A quantum Hall bilayer at total filling 2/5 of bilayer graphene's N = 2 Landau level, with bare Coulomb repulsion

Spin-polarized electrons, half in each of two infinite planes, are confined to bilayer graphene's N = 2 Landau level, at total filling ν = 2/5, with no tunnelling. Lengths are in magnetic lengths ℓ, and energies in e²/ℓ. The pair potential is v(r) = 1/r, with transform v̂(k) = 2π/k. The level's form factor is F = 1 − (1/2)x + (1/16)x², with x = k². Between the layers it is v_o = v(√(r² + d²)), for separations d = 0.5, 1 and 5. We bound ε, the least interaction energy per particle less the uniform mean field, in this projected model.

Bounds are rounded outwards: lower ones and their terms down, and upper ones (the trial states' energies) up. Gaps and percentages come from the printed numbers.

A particle has on average aₘ ≥ 0 partners of relative angular momentum m in its own layer, and bₘ ≥ 0 in the other. The guiding centres Rⱼ have three nonnegative structure factors s = ⟨|Σⱼσⱼ exp(ik·Rⱼ)|²⟩/N, averaged over angles. In s₊, σ = 1 and the mean density's peak is removed; in s₋, σ = ±1 by layer; and in sₓ, σ flips the layer. With [f] = ∫s f exp(−x/2) dx, x = k² and Laguerre's Lₘ(x),

aₘ = 2/5 − 2(−1)ᵐ + ([Lₘ]₊ + [Lₘ]₋)/2, bₘ = 2/5 + ([Lₘ]₊ − [Lₘ]₋)/2, [Lₘ]ₓ = (−1)ᵐ(2 − bₘ).

The last relation holds because swapping a pair's labels is, by the statistics, swapping its positions. Likewise aₘ = 0 for even m. With U_± = F²(v̂ ± v̂_o)/(8π), ε = ε₀ + ([U₊]₊ + [U₋]₋)/2, where ε₀ = −½∫(U₊ + U₋) exp(−x/2) dx = −0.37453, rounded down. Since s ≥ 0, any W ≤ U has [W] ≤ [U], and any Y ≥ 0 has [Y] ≥ 0. A certificate is a W whose moment the constraints bound from below. Interval arithmetic proves each inequality for all x > 0.

d = 0.5.
W₊ = 0.06895L₀ + 0.03595L₁ + 0.02265L₂ + 0.0028L₃ + 0.00785L₄ + 0.0009L₅ = 0.1391 − 0.12555x + 0.08715x²/2 − 0.0432x³/6 + 0.01235x⁴/24 − 0.0009x⁵/120 ≤ U₊
W₋ = 0.04555L₀ + 0.02565L₁ + 0.01705L₂ + 0.0028L₃ + 0.00645L₄ + 0.0008L₅ = 0.0983 − 0.09795x + 0.07215x²/2 − 0.0366x³/6 + 0.01045x⁴/24 − 0.0008x⁵/120 ≤ U₋
Y = 0.0001L₀ ≥ 0

x | 0.5 | 1.3 | 2.6 | 3.2 | 6.1 | 6.4 | 8.8 | 13.3
U₊ | 0.3528 | 0.0713 | 0.0034 | 0.0003 | 0.0099 | 0.0164 | 0.2144 | 2.327
W₊ | 0.0864 | 0.0352 | 0.0033 | −0.0009 | 0.0095 | 0.0158 | 0.1922 | 2.218
U₋ | 0.0617 | 0.0198 | 0.0013 | 0.0001 | 0.0055 | 0.0092 | 0.1351 | 1.680
W₋ | 0.0576 | 0.0197 | −0.0006 | −0.0022 | 0.0051 | 0.0089 | 0.1324 | 1.676
Y | 0.0001 | 0.0001 | 0.0001 | 0.0001 | 0.0001 | 0.0001 | 0.0001 | 0.0001

So [W₊]₊ + [W₋]₋ − [Y]ₓ = 0.199 − 0.2782ν + 0.0235b₀ + 0.0616a₁ + 0.0103b₁ + 0.0056b₂ + 0.0056a₃ + 0.0014b₄ + 0.0017a₅ + 0.0001b₅, and ε ≥ −0.37453 + 0.04386 = −0.33067.

d = 1.
W₊ = 0.07845L₀ + 0.04215L₁ + 0.02575L₂ + 0.0056L₃ + 0.0085L₄ + 0.00125L₅ = 0.1617 − 0.1507x + 0.10605x²/2 − 0.0521x³/6 + 0.01475x⁴/24 − 0.00125x⁵/120 ≤ U₊
W₋ = 0.07095L₀ + 0.04125L₁ + 0.02575L₂ + 0.0056L₃ + 0.0082L₄ + 0.00125L₅ = 0.153 − 0.1486x + 0.10425x²/2 − 0.0509x³/6 + 0.01445x⁴/24 − 0.00125x⁵/120 ≤ U₋

x | 0.5 | 1.3 | 2.4 | 3.2 | 5.5 | 6.9 | 8.8 | 14
U₊ | 0.3094 | 0.0601 | 0.0050 | 0.0003 | 0.0023 | 0.0282 | 0.1837 | 2.672
W₊ | 0.0986 | 0.0380 | 0.0050 | −0.0012 | 0.0021 | 0.0240 | 0.1603 | 2.625
U₋ | 0.1051 | 0.0310 | 0.0033 | 0.0002 | 0.0019 | 0.0244 | 0.1658 | 2.548
W₋ | 0.0907 | 0.0310 | −0.0015 | −0.0071 | −0.0004 | 0.0243 | 0.1617 | 2.538

So [W₊]₊ + [W₋]₋ = 0.241 − 0.3234ν + 0.0075b₀ + 0.0834a₁ + 0.0009b₁ + 0.0112a₃ + 0.0003b₄ + 0.0025a₅, and ε ≥ −0.37453 + 0.05582 = −0.31871.

d = 5.
W₊ = 0.10255L₀ + 0.0594L₁ + 0.03585L₂ + 0.011L₃ + 0.01075L₄ + 0.00215L₅ = 0.2217 − 0.21785x + 0.15485x²/2 − 0.0755x³/6 + 0.0215x⁴/24 − 0.00215x⁵/120 ≤ U₊
W₋ = W₊ ≤ U₋
Y = 0.0001L₀ ≥ 0

x | 0.5 | 1 | 1.5 | 2.4 | 4 | 5.7 | 9.7 | 13.8
U₊ | 0.2133 | 0.0796 | 0.0312 | 0.0041 | 0 | 0.0034 | 0.3310 | 2.425
W₊ | 0.1306 | 0.0696 | 0.0311 | −0.0008 | −0.0052 | 0.0030 | 0.3012 | 2.413
U₋ | 0.2012 | 0.0786 | 0.0311 | 0.0041 | 0 | 0.0034 | 0.3310 | 2.425
Y | 0.0001 | 0.0001 | 0.0001 | 0.0001 | 0.0001 | 0.0001 | 0.0001 | 0.0001

So [W₊]₊ + [W₋]₋ − [Y]ₓ = 0.3062 − 0.4434ν + 0.0001b₀ + 0.1188a₁ + 0.022a₃ + 0.0043a₅, and ε ≥ −0.37453 + 0.06442 = −0.31011.

Upper bounds come from Hartree–Fock states. In a coherent one every electron is in the layers' even superposition, and in a staggered one each layer has its own shifted copy of the pattern.

State | d = 0.5 | d = 1 | d = 5
coherent uniform occupation | −0.1324 | −0.1222 | −0.0930
coherent stripes | −0.2712 (period 4.5) | −0.2525 (period 4.6) | −0.1919 (period 4.5)
coherent triangular Wigner crystal | −0.2875 | −0.2674 | −0.2033
coherent triangular crystal of 2-particle bubbles | −0.2764 | −0.2580 | −0.1953
coherent triangular crystal of 3-particle bubbles | −0.2538 | −0.2386 | −0.1814
coherent triangular crystal of 4-particle bubbles | −0.2266 | −0.2147 | −0.1653
staggered stripes | −0.2634 (period 7.6) | −0.2528 (period 6) | −0.2470 (period 5.3)
staggered triangular Wigner crystal | −0.2928 | −0.2904 | −0.2875
staggered square Wigner crystal | −0.2971 | −0.2917 | −0.2846
staggered square crystal of 2-particle bubbles | −0.2641 | −0.2452 | −0.2097

Optimized lower bounds follow, first from the pair constraints up to a given m, and last with one group of them left out.

Constraints | d = 0.5 | d = 1 | d = 5 | Time
s ≥ 0 alone | −0.3746 | −0.3746 | −0.3746 | –
m ≤ 1 | −0.3708 | −0.3700 | −0.3696 | 0.07 s
m ≤ 3 | −0.3490 | −0.3417 | −0.3373 | 0.1 s
m ≤ 5 | −0.3304 | −0.3186 | −0.3097 | 0.1 s
m ≤ 7 | −0.3304 | −0.3182 | −0.3076 | 0.2 s
m ≤ 11 | −0.3302 | −0.3179 | −0.3076 | 0.3 s
m ≤ 15 | −0.3299 | −0.3178 | −0.3073 | 0.5 s
m ≤ 19 | −0.3298 | −0.3178 | −0.3070 | 0.5 s
m ≤ 19 without the statistics' zeros | −0.3298 | −0.3180 | −0.3073 | –
m ≤ 18 without aₘ ≥ 0 | −0.3710 | −0.3709 | −0.3709 | –
m ≤ 19 without bₘ ≥ 0 | −0.3332 | −0.3196 | −0.3071 | –
m ≤ 19 without sₓ ≥ 0 | −0.3298 | −0.3178 | −0.3070 | –

With gaps relative to the best trial energy:
At d = 0.5, −0.3298 ≤ ε ≤ −0.2971 (11%).
At d = 1, −0.3178 ≤ ε ≤ −0.2917 (8.9%).
At d = 5, −0.3070 ≤ ε ≤ −0.2875 (6.8%).

The first amplitudes at the relaxations' optima are uncertified, and 0 means under 0.0005.

m | 0 | 1 | 2 | 3 | 4 | 5 | 6 | 7
pseudopotential Vₘ in a layer | 0.611 | 0.471 | 0.386 | 0.303 | 0.276 | 0.235 | 0.211 | 0.194
d = 0.5, Vₘ across | 0.510 | 0.413 | 0.346 | 0.292 | 0.259 | 0.230 | 0.209 | 0.193
d = 0.5, aₘ | 0 | 0 | 0 | 0 | 0 | 0 | 0 | 3.71
d = 0.5, bₘ | 0 | 0 | 0 | 2.80 | 0 | 0.79 | 0.60 | 0
d = 1, Vₘ across | 0.432 | 0.364 | 0.313 | 0.273 | 0.244 | 0.221 | 0.203 | 0.189
d = 1, aₘ | 0 | 0 | 0 | 0 | 0 | 0 | 0 | 2.17
d = 1, bₘ | 0 | 0 | 0 | 2.92 | 0 | 1.09 | 0.05 | 0
d = 5, Vₘ across | 0.177 | 0.168 | 0.161 | 0.154 | 0.148 | 0.143 | 0.138 | 0.133
d = 5, aₘ | 0 | 0 | 0 | 0 | 0 | 0 | 0 | 0.83
d = 5, bₘ | 0 | 0 | 1.21 | 1.79 | 0 | 0 | 0 | 0